Casimir bounds for Fe₁₂ as a 12-site fragment of the square lattice

All 12 sites are Fe³⁺ (s = 5/2). H = Σ J Sᵢ·Sⱼ over 14 bonds (model values, cm⁻¹):
J = 10 on 1–2, 2–3, 3–4, 3–5, 4–6, 5–6, 5–7, 6–8, 7–8, 7–9, 8–10, 9–10, 9–11, 11–12
Bound E₀, the lowest of its 2.2×10⁹ energies, by splitting H into solvable pieces.

Bounds are rounded outwards (lower ones down, upper ones up). Gaps, the slack and its shares come from the printed numbers.

If H is a sum of pieces, E₀ is at least the sum of their lowest eigenvalues. S(A) sums the spins on the sites A, so S(A)² = Σ s(s+1) + 2Σ Sᵢ·Sⱼ. Two such spins of sizes a and b, coupled to c (written a ⊗ b → c), have S(A)·S(B) = [c(c+1) − a(a+1) − b(b+1)]/2. Images are under (1 12)(2 11)(3 9)(4 10)(5 7)(6 8).

Minimizing each bond, E₀ ≥ −14×10×(5/2)×(5/2 + 1) = −1225. That would need S₃·S(2,4,5) = −3×8.75 = −26.25, below its minimum −21.25.

A star is a site with some of its neighbours. A linear program shares the couplings among stars:
  5 S₅·S(3,6,7) ≥ −5×(5/2)×(15/2 + 1) = −106.25; likewise S₇·S(5,8,9)
  5 S₆·S(4,5,8) ≥ −5×(5/2)×(15/2 + 1) = −106.25; likewise S₈·S(6,7,10)
  10 S₂·S(1,3) ≥ −10×(5/2)×(5 + 1) = −150; likewise S₁₁·S(9,12)
  5 S₃·S(4,5) ≥ −5×(5/2)×(5 + 1) = −75; likewise S₉·S(7,10)
  5 S₄·S(3,6) ≥ −5×(5/2)×(5 + 1) = −75; likewise S₁₀·S(8,9)
Pairs in several pieces get their full J: 2×5 = 10 on 3–4, 3–5, 4–6, 5–6, 5–7, 6–8 (and pairs equivalent by symmetry). So E₀ ≥ −2×106.25 − 2×106.25 − 2×150 − 2×75 − 2×75 = −1025. Bicliques such as S(3,6)·S(4,5) gain nothing.

Any state's mean energy bounds E₀ from above. A collinear state with 2, 4, 5, 8, 9, 12 down satisfies every bond and gives −14×62.5 = −875. In a coupled state Sᵢ acts as gᵢS(A) (projection theorem), with g = 1 at first. Joining A to B adds the energy K times the product S(A)·S(B), where K = Σ J gᵢgⱼ over the bonds between them:
  Align S(1,3) to 5: g = 1/2.
  Align S(4,5) to 5: g = 1/2.
  Align S(6,7,10) to 15/2: g = 1/3.
  Align S(9,12) to 5: g = 1/2.
  S(9,12) with S₁₁, 5 ⊗ 5/2 → 5/2: product (8.75 − 30 − 8.75)/2 = −15, K = 2×10×(1/2) = 10, energy −150; g scales by (30 − 15)/8.75 = 12/7 and −5/7.
  S(6,7,10) with S₈, 15/2 ⊗ 5/2 → 5: product (30 − 63.75 − 8.75)/2 = −21.25, K = 3×10×(1/3) = 10, energy −212.5; g scales by (63.75 − 21.25)/30 = 17/12 and −5/12.
  S(1,3) with S₂, 5 ⊗ 5/2 → 5/2: product (8.75 − 30 − 8.75)/2 = −15, K = 2×10×(1/2) = 10, energy −150; g scales by (30 − 15)/8.75 = 12/7 and −5/7.
  S(1,2,3) with S(6,7,8,10), 5/2 ⊗ 5 → 15/2: product (63.75 − 8.75 − 30)/2 = 12.5, K = 0, energy 0; g scales by (8.75 + 12.5)/63.75 = 1/3 and 2/3.
  S(4,5) with S(9,11,12), 5 ⊗ 5/2 → 15/2: product (63.75 − 30 − 8.75)/2 = 12.5, K = 0, energy 0; g scales by (30 + 12.5)/63.75 = 2/3 and 1/3.
  S(1,2,3,6,7,8,10) with S(4,5,9,11,12), 15/2 ⊗ 15/2 → 0: product (0 − 63.75 − 63.75)/2 = −63.75, K = 2×10×(2/7)×(1/3) + 3×10×(17/54)×(1/3) + 2×10×(2/7)×(17/54) = 185/27, energy −15725/36.
So E₀ ≤ −2×150 − 212.5 − 15725/36 = −34175/36, with S = 0.

method | certified E₀ | relative gap to −986.72
14 bonds | ≥ −1225.00 | 24%
+ 28 stars | ≥ −1025.00 | 3.9%
+ 3 bicliques | ≥ −1025.00 | 3.9%
+ mixtures of S(A)², S(B)², S(A)·S(B) on pairs, ≤ 6 connected sites, stars or bicliques (0.6 s) | ≥ −1025.00 | 3.9%
SDP, ⟨O†O⟩ ≥ 0 for O linear in the spins (36 moments, <0.1 s) | ≥ −1225.01 | 24%
SDP, O quadratic (1167 moments, 2 s) | ≥ −988.63 | 0.19%
collinear | ≤ −875.00 | 11%
coupled | ≤ −949.30 | 3.8%
matrix-product state (80 multiplets kept, S = 0, 2 s) | ≤ −986.72 | 0

Uncertified ⟨Sᵢ·Sⱼ⟩, averaged over images, in the matrix-product state (coupled state in brackets): −7.91 (−7.50) on 1–2, −6.66 (−7.50) on 2–3, −7.14 (−5.90) on 3–4, −6.78 (−5.90) on 3–5, −7.13 (−6.89) on 4–6, −6.93 (−6.89) on 5–6, −6.84 (−6.69) on 5–7, −6.72 (−7.08) on 6–8. The last split's slack, −986.72 + 1025 = 38.28, divides among its pieces by how far their means in that state (from unrounded correlations) exceed their minima:
piece | mean | minimum | share with images
5 S₃·S(4,5) | −69.6 | −75 | 28%
10 S₂·S(1,3) | −145.8 | −150 | 22%
5 S₄·S(3,6) | −71.4 | −75 | 19%
5 S₅·S(3,6,7) | −102.74 | −106.25 | 18%
5 S₆·S(4,5,8) | −103.85 | −106.25 | 13%